Particular solutions in a notched hexagon

The vertices are A(0, 0), B(3, 2), C(4, 0), D(4, 3), E(1, 3) and F(0, 2), anticlockwise. Enclose the lowest eigenvalues of the continuum −∇² with hard walls.

Bounds are rounded outwards (lower ones down, upper ones up), and the relative error ε is rounded up.

In polar coordinates about a corner, with θ = 0 on the next side and continuous across the polygon, write [ν] = J_ν(2.03r) sin νθ. If ν is a multiple of 180°/angle, this vanishes on both adjacent sides. The sum u of the terms below solves −∇²u = 2.03²u exactly, and is fitted to be small on the walls. Every fit starts from an accurate finite-element estimate of the level.

corner | angle | terms | r, θ at (1.4, 2) | value there
A | 56.31° | −0.22[3.197] | 2.441, 21.3° | −0.081
B | 277.13° | 0.29[0.650] − 0.62[1.299] + 0.72[1.949] − 0.54[2.598] + 1.01[3.248] + 0.13[3.897] | 1.600, 243.4° | 0.976
C | 26.57° | 0.09[6.776] | 3.280, 52.4° | −0.002
D | 90° | −0.56[2] − 0.99[4] | 2.786, 21.0° | −0.323
E | 135° | 0.8[4/3] − 0.52[8/3] + 0.54[4] | 1.077, 66.8° | 0.404
F | 135° | 0.25[4/3] + 0.26[8/3] − 0.27[4] | 1.400, 90.0° | 0.025

side | u at its midpoint, corner by corner | proved bound on its size along the side
AB | 0.009 + 0.051 − 0.198 + 0.159 = 0.021 | 0.029
BC | −0.036 + 0.170 − 0.177 + 0.029 = −0.014 | 0.031
CD | −0.039 + 0.076 − 0.091 + 0.066 = 0.012 | 0.026
DE | 0.048 + 0.115 − 0.184 = −0.021 | 0.065
EF | −0.048 + 0.090 + 0.005 − 0.015 = 0.032 | 0.051
FA | −0.192 + 0.013 + 0.184 − 0.002 = 0.003 | 0.061

On the disc of radius 0.85 about (1.4, 2), the angular mean of u is 0.999 J₀(2.03r), whose square integrates to 0.999²π×0.85²(J₀² + J₁²), with J₀ = 0.383 and J₁ = 0.579 at the rim. So ‖u‖ ≥ 1.04. Then ε = (wall maximum)√area/‖u‖ ≤ 0.065√7.5/1.04 ≤ 0.18, and Moler–Payne puts a level between 2.03²/(1 ± ε), in [3.49, 5.03]. It is λ₁, since finite elements prove λ₂ ≥ 7.25. Longer sums, with the wavenumber refitted, give:

terms | relative error ε | lower | upper | time
24 | 0.015 | 4.15 | 4.28 | 0.3 s
32 | 0.00072 | 4.2129 | 4.2191 | 0.3 s
40 | 0.00024 | 4.2149 | 4.2171 | 0.3 s
48 | 5.1×10⁻⁵ | 4.21579 | 4.21623 | 0.4 s

With one corner left out and all 40 terms placed at the others, ε is 0.43 without B (ν = 0.650), 0.038 without E (ν = 4/3), 0.032 without F (ν = 4/3), 0.00048 without D (ν = 2), 0.00026 without A (ν = 3.197) and 0.00026 without C (ν = 6.776).

Higher levels are enclosed in the same way, and numbered by finite-element bounds on their neighbours.

level | the one before ≤ | the next ≥ | ε, 48 terms | enclosure
2 | 4.22 | 9.63 | 0.00030 | 7.3229 to 7.3274
3 | 7.33 | 12.0 | 0.00069 | 9.785 to 9.799
4 | 9.80 | 13.9 | 0.00067 | 12.240 to 12.258